Bottom of the lowest band, from local energies, in a rectangular lattice with plane group pg

A particle in the infinite continuum has H = −∇² + V, where

V = −0.8 C₁ − 0.8 C₂ + 0.4 C₃
C₁ = cos x
C₂ = sin x cos y
C₃ = sin 2y

The coordinates are the phases bᵢ·r of the cell's reciprocal basis, so ∇² = ∂x² + 0.75∂y², with energies in units of ħ²b₁²/2m. Reciprocal vectors G = (h, j) have integer entries, and |G|² = h² + 0.75j². Bound the least energy E₀, which is measured from V's mean.

Bounds are rounded outwards (lower ones down, upper ones up). Percentages come from the printed numbers.

Term by term V ≥ −(0.8×1 + 0.8×1 + 0.4×1) = −2, and subdividing the cell proves V ≥ v = −1.42. To improve on E₀ ≥ −1.42, write H = (∇ + ∇S)†·(∇ + ∇S) + ε, with S real and periodic. Here ε = V + ∇²S − |∇S|² is the local energy of exp(−S). The first term is nonnegative and annihilates exp(−S), so min ε ≤ E₀ ≤ max ε (Barta).

Build S from C₁, C₂ and C₃. Each symmetrized wave C below has −∇²C = tC, so its coefficient in ∇Cᵢ·∇Cⱼ is that in CᵢCⱼ times (tᵢ + tⱼ − t)/2.

wave | t | size at most
C₁ | 1 | 1
C₂ | 1.75 | 1
C₃ | 3 | 1
C₄ = sin x sin y | 1.75 | 1
C₅ = cos 2y | 3 | 1
C₆ = cos 2x | 4 | 1
C₇ = cos x sin 2y | 4 | 1
C₈ = sin 2x cos y | 4.75 | 1
C₉ = cos 2x cos 2y | 7 | 1
C₁₀ = sin x sin 3y | 7.75 | 1
C₁₁ = cos 4y | 12 | 1

C₁² = 1/2 + (1/2) C₆, so |∇C₁|² = 1/2 − (1/2) C₆
C₁C₂ = (1/2) C₈, so ∇C₁·∇C₂ = −(1/2) C₈
C₁C₃ = C₇, so ∇C₁·∇C₃ = 0
C₂² = 1/4 + (1/4) C₅ − (1/4) C₆ − (1/4) C₉, so |∇C₂|² = 7/16 + (1/16) C₅ + (1/16) C₆ + (7/16) C₉
C₂C₃ = (1/2) C₄ + (1/2) C₁₀, so ∇C₂·∇C₃ = (3/4) C₄ − (3/4) C₁₀
C₃² = 1/2 − (1/2) C₁₁, so |∇C₃|² = 3/2 + (3/2) C₁₁

For S = s₁C₁ + s₂C₂ + s₃C₃, ε has mean −0.5 s₁² − 0.4375 s₂² − 1.5 s₃², and its terms include C₁ times −0.8 − s₁, C₂ times −0.8 − 1.75 s₂ and C₃ times 0.4 − 3 s₃.

The coefficients −0.8, −16/35 and 2/15 would make ∇²S cancel V. Tuned for a term-by-term estimate, S = −0.28 C₁ − 0.45 C₂ + 0.13 C₃ gives
ε = −0.15314375 − 0.52 C₁ − 0.0125 C₂ + 0.01 C₃ + 0.08775 C₄ − 0.01265625 C₅ + 0.02654375 C₆ + 0.126 C₈ − 0.08859375 C₉ − 0.08775 C₁₀ − 0.02535 C₁₁.
The waves add up to at most 0.9972 in size, so E₀ ≥ −1.151.

Tuned for the true minimum, S = −0.42 C₁ − 0.3 C₂ + 0.12 C₃ gives
ε = −0.149175 − 0.38 C₁ − 0.275 C₂ + 0.04 C₃ + 0.054 C₄ − 0.005625 C₅ + 0.082575 C₆ + 0.126 C₈ − 0.039375 C₉ − 0.054 C₁₀ − 0.0216 C₁₁.
At (0, 0), ε ≈ −0.513, and subdivision proves −0.536 ≤ ε ≤ 0.49 everywhere.

Since min ε is concave in S, it can be maximized numerically, and then proved by subdivision. The listed waves join S in order of their terms' sizes in the last ε above. The shortfall is measured from the upper end of −0.35720 ≤ E₀ ≤ −0.35719, which Ritz's method and a Schur complement give in 434 fully symmetric functions (the ground state is positive, so it has that symmetry).

waves in S | rounded coefficients of C₁, C₂, C₃ | E₀ ≥ | relative shortfall | time
C₁, C₂ and C₃ | −0.42, −0.29, 0.12 | −0.535 | 50% | 49 ms
+ C₆, C₈ | −0.56, −0.32, 0.12 | −0.489 | 37% | 48 ms
+ C₄, C₉, C₁₀ | −0.60, −0.39, 0.12 | −0.423 | 18% | 87 ms
+ C₅, C₇, C₁₁ | −0.59, −0.39, 0.13 | −0.396 | 11% | 94 ms
+ 11 more from the previous row's ε | −0.63, −0.41, 0.13 | −0.377 | 5.5% | 0.2 s
+ 22 more from the previous row's ε | −0.66, −0.43, 0.13 | −0.3660 | 2.5% | 0.6 s

Second-order perturbation theory gives −0.8²×(1/2)/1 − 0.8²×(1/4)/1.75 − 0.4²×(1/2)/3 ≈ −0.4381, which is provably too low, by about 23% of |E₀|.

Scale V by λ, and compare the first row's bound and relative shortfall with those of the Schur complement on the 6 functions of least t, which lowers λV among the rest to a floor proved afresh for each λ. Barta's bounds use the unrounded coefficients.

λ | E₀ at most | floor of λV | rounded coefficients in S | Barta | Schur
0.25 | −0.026892 | −0.353 | −0.17, −0.10, 0.034 | −0.0561 (109%) | −0.026903 (0.041%)
1 | −0.35719 | −1.42 | −0.42, −0.29, 0.12 | −0.535 (50%) | −0.3639 (1.9%)
4 | −2.91 | −5.65 | −0.88, −0.71, 0.34 | −3.46 (19%) | −3.87 (33%)
16 | −16.6 | −22.6 | −1.8, −1.6, 0.79 | −17.7 (6.6%) | −24.8 (49%)

Barta's bound is the higher only at λ = 4 and 16.